The Ising ferromagnet in a field on the stacked trellis lattice, from its Lee–Yang zeros

The infinite stacked trellis lattice has sites A and B in each cell (r₁,r₂,r₃). The bonds are A–A(1,0,0), A–A(0,0,1), A–B, A–B(−1,0,0), A–B(0,−1,0), B–B(1,0,0), B–B(0,0,1) and their translates, where a bare letter means cell 0. Relative to all spins up, each bond of unlike spins has weight u = e^(−2βJ) = 4/5, and each down spin z = e^(−2βh) = 1/3. Bound p = lim (ln Z)/N per site.

Bounds, including that on the zeros' angle, are rounded outwards (lower ones down, upper ones up). Gaps come from the printed numbers.

By Lee and Yang all zeros lie at z = e^(iθ), so p is the mean of g(x) = ½ ln(4/9 + (1/3)x) over x = 2 − 2cos θ in [0, 4], and g's derivatives alternate in sign. The cluster expansion p = Σ bₖzᵏ gives cₖ = ⟨cos kθ⟩ = −k bₖ, and then ⟨x⟩ = 2 − 2c₁, ⟨x²⟩ = 6 − 8c₁ + 2c₂, and so on.

A cell has two sites of coordination 7, seven bonds, two triangles and eight four-rings. Expanding the density of down spins on Weitz's tree of self-avoiding walks gives:
b₁ = u⁷, so c₁ ≈ −0.2097
b₂ = (7/2)u¹² − 4u¹⁴, so c₂ ≈ −0.1292
b₃ = u¹⁵ + 18u¹⁷ − 46u¹⁹ + (82/3)u²¹, so c₃ ≈ −0.08905
b₄ = u¹⁸ + 14u²⁰ + 89u²² − (1787/4)u²⁴ + 576u²⁶ − (467/2)u²⁸, so c₄ ≈ −0.06244
b₅ = u²¹ + 21u²³ + 124u²⁵ + 278u²⁷ − 3829u²⁹ + 8460u³¹ − 7312u³³ + (11286/5)u³⁵, so c₅ ≈ −0.04097
b₆ = 2u²⁴ + (63/2)u²⁶ + (501/2)u²⁸ + (1403/2)u³⁰ − 1153u³² − (55985/2)u³⁴ + (307676/3)u³⁶ − (290731/2)u³⁸ + 94575u⁴⁰ − (70825/3)u⁴², so c₆ ≈ −0.02383

For k = 0, 1, …, the moments mₖ = ⟨xᵏ⟩ begin 1, 189018/78125, then about 7.41934, 24.9192, 87.5533, 315.922. The means of (4 − x)xᵏ begin 123482/78125, then about 2.25839, 4.75810, 12.1237, 34.2910. These means, and the rules and series below, use the unrounded cₖ.

A Gauss, Radau or Lobatto rule replaces the spectrum by a few weighted nodes with the same moments up to order K, fixing none, one or both ends of x's range as nodes. The others are the roots of a polynomial that is orthogonal under the weight which vanishes at those ends. The rule integrates a Hermite interpolant of g, whose remainder has one sign, so rules with a node at 0 give lower bounds and the others upper bounds.
K = 1: Lobatto gives 0.3951 g(0) + 0.6049 g(4) ≈ −0.1602 + 0.1740, so p ≥ 0.013.
   Gauss gives g(2.419), so p ≤ 0.112.
K = 2: Radau gives 0.2110 g(0) + 0.7890 g(3.067) ≈ −0.086 + 0.151, so p ≥ 0.065.
   Radau gives 0.6147 g(1.429) + 0.3853 g(4) ≈ −0.025 + 0.111, so p ≤ 0.086.
K = 3: Lobatto gives 0.1272 g(0) + 0.5662 g(2.107) + 0.3066 g(4) ≈ −0.0516 + 0.0388 + 0.0882, so p ≥ 0.0754.
   Gauss, from the roots of x² − 4.4509x + 3.3492, gives 0.4234 g(0.9592) + 0.5766 g(3.492) ≈ −0.0569 + 0.1370, so p ≤ 0.0801.
K = 4: Radau, from the roots of x² − 5.138x + 5.458, gives 0.08152 g(0) + 0.4313 g(1.500) + 0.4872 g(3.638) ≈ −0.0331 − 0.0123 + 0.1230, so p ≥ 0.0776.
   Radau, from the roots of x² − 3.4777x + 1.9587, gives 0.3121 g(0.7069) + 0.449774 g(2.77079) + 0.23815 g(4) ≈ −0.06016 + 0.07048 + 0.06851, so p ≤ 0.0789.

Gaps are relative to the last row's midpoint, p ≈ 0.0784.
K | p ≥ | p ≤ | gap/p
5 | 0.07821 | 0.07853 | 0.41%
6 | 0.078360 | 0.078443 | 0.11%
7 | 0.078399 | 0.078423 | 0.031%
These rules and 7 exact moments took 2 s. The cluster expansion begins with about 0.069905 + 0.0071774 + 0.0010994 + 0.00019270 ≈ 0.07837. Over a range of z, K = 7 gives:
z | p ≥ | p ≤
1/10 | 0.021648 | 0.021649
1/4 | 0.056998 | 0.057001
1/3 | 0.078399 | 0.078423
1/2 | 0.12568 | 0.12616
3/4 | 0.2069 | 0.2150
9/10 | 0.252 | 0.281

The magnetization is M = ⟨(8/9)/(4/9 + (1/3)x)⟩. That function's derivatives have the opposite signs, so the K = 7 rules swap sides and give 0.82281 ≤ M ≤ 0.82317. The lowest node of the upper rule for p, x = 0.392, proves that zeros come within 0.637 radians of z = 1.